Local energies for the spin-1/2 XXZ model on an open ladder of three rungs

The bonds ⟨ij⟩ are 1–2, 1–3, 2–4, 3–4, 3–5, 4–6, 5–6. H = Σ J [SᵢˣSⱼˣ + SᵢʸSⱼʸ + Δ SᵢᶻSⱼᶻ], in the sector whose total Sᶻ is N below its maximum. Enclose the lowest eigenvalue E₀ for
  (a) N = 3; J = 8 on 1–2, 3–4, 5–6 and 4 elsewhere; Δ = −2
  (b) N = 3; J = 4; Δ = 1/2

Bounds are rounded outwards (lower ones down, upper ones up). Percentages come from the rounded numbers as printed.

(a) Turn sites 1, 4 and 5 by π about z, which reverses the sign of the transverse terms (Marshall). No off-diagonal element is positive, so by Perron–Frobenius some ground state is nonnegative and has every symmetry. Up to the site permutations (1 5)(2 6) and (1 2)(3 4)(5 6), and flipping all spins, the amplitudes (with their weights) are ψ₁ on ↓↓↓↑↑↑ (4), ψ₂ on ↓↓↑↑↓↑ (8), ψ₃ on ↓↑↓↑↓↑ (2), ψ₄ on ↓↑↓↑↑↓ (4), ψ₅ on ↓↑↑↓↓↑ (2). The weight w counts the configurations that share an amplitude. H is symmetric for the squared norm Σ wψ², and ⟨H⟩ = Σ wψ(Hψ)/Σ wψ². On the amplitudes, H acts as
  (Hψ)₁ = −8ψ₁ − 4ψ₂
  (Hψ)₂ = −2ψ₁ − 4ψ₂ − 2ψ₄ − 2ψ₅
  (Hψ)₃ = 4ψ₃ − 8ψ₄ − 4ψ₅
  (Hψ)₄ = −4ψ₂ − 4ψ₃ + 8ψ₄ − 4ψ₅
  (Hψ)₅ = −8ψ₂ − 4ψ₃ − 8ψ₄ + 20ψ₅
The row sums are −12, −10, −8, −4, 0, so E₀ ≥ −12 (Gershgorin).

For any positive ψ, the lowest level is a weighted average of the entry-by-entry ratios Hψ/ψ, as the overlap of ψ with that nonnegative ground state shows. So the least ratio is a lower bound (Barta), while ⟨H⟩ is an upper bound. ψ = (4, 2, 1, 1, 1) gives Hψ = (−40, −20, −8, −8, −8), with ratios −10, −10, −8, −8, −8. The least gives E₀ ≥ −10, and ⟨H⟩ = (−640 − 320 − 16 − 32 − 16)/(64 + 32 + 2 + 4 + 2) = −128/13 ≤ −9.8461.

ψ = (78, 37, 14, 15, 16) gives Hψ = (−772, −366, −128, −148, −152), with ratios of about −9.90, −9.89, −9.14, −9.87, −9.5. The least gives E₀ ≥ −386/39 ≥ −9.8975, and ⟨H⟩ = (−240864 − 108336 − 3584 − 8880 − 4864)/(24336 + 10952 + 392 + 900 + 512) ≤ −9.8815.

Hence −9.8975 ≤ E₀ ≤ −9.8815, a gap of 0.27% of the trial energy's depth below the best unsymmetrized configuration (at −4). Numerically (uncertified) E₀ ≈ −9.8824, so the lower bound has 94% of the slack.

(b) Now
  (Hψ)₁ = −(3/2)ψ₁ − 4ψ₂
  (Hψ)₂ = −2ψ₁ − (5/2)ψ₂ − 2ψ₄ − 2ψ₅
  (Hψ)₃ = (1/2)ψ₃ − 4ψ₄ − 2ψ₅
  (Hψ)₄ = −4ψ₂ − 2ψ₃ − (7/2)ψ₄ − 2ψ₅
  (Hψ)₅ = −8ψ₂ − 2ψ₃ − 4ψ₄ − (7/2)ψ₅
The row sums are −11/2, −17/2, −11/2, −23/2, −35/2, so E₀ ≥ −35/2.

ψ = (2, 3, 3, 4, 6) gives Hψ = (−15, −63/2, −53/2, −44, −67), with ratios of about −7.5, −10.5, −8.83, −11, −11.17. The least gives E₀ ≥ −67/6 ≥ −11.1667, and ⟨H⟩ = (−120 − 756 − 159 − 704 − 804)/(16 + 72 + 18 + 64 + 72) = −2543/242 ≤ −10.5082.

ψ = (4, 9, 9, 13, 20) gives Hψ = (−42, −193/2, −175/2, −279/2, −212), with ratios of about −10.5, −10.72, −9.72, −10.73, −10.6. The least gives E₀ ≥ −279/26 ≥ −10.7308, and ⟨H⟩ = (−672 − 6948 − 1575 − 7254 − 8480)/(64 + 648 + 162 + 676 + 800) ≤ −10.6080.

ψ = (7, 16, 15, 23, 35) gives Hψ = (−149/2, −170, −309/2, −489/2, −745/2), with ratios of about −10.64, −10.625, −10.3, −10.63, −10.64. The least gives E₀ ≥ −149/14 ≥ −10.6429, and ⟨H⟩ = (−2086 − 21760 − 4635 − 22494 − 26075)/(196 + 2048 + 450 + 2116 + 2450) = −7705/726 ≤ −10.6129.

Hence −10.6429 ≤ E₀ ≤ −10.6129, a gap of 0.42% of the trial energy's depth below the best unsymmetrized configuration (at −7/2). Numerically E₀ ≈ −10.6135, so the lower bound has 98% of the slack.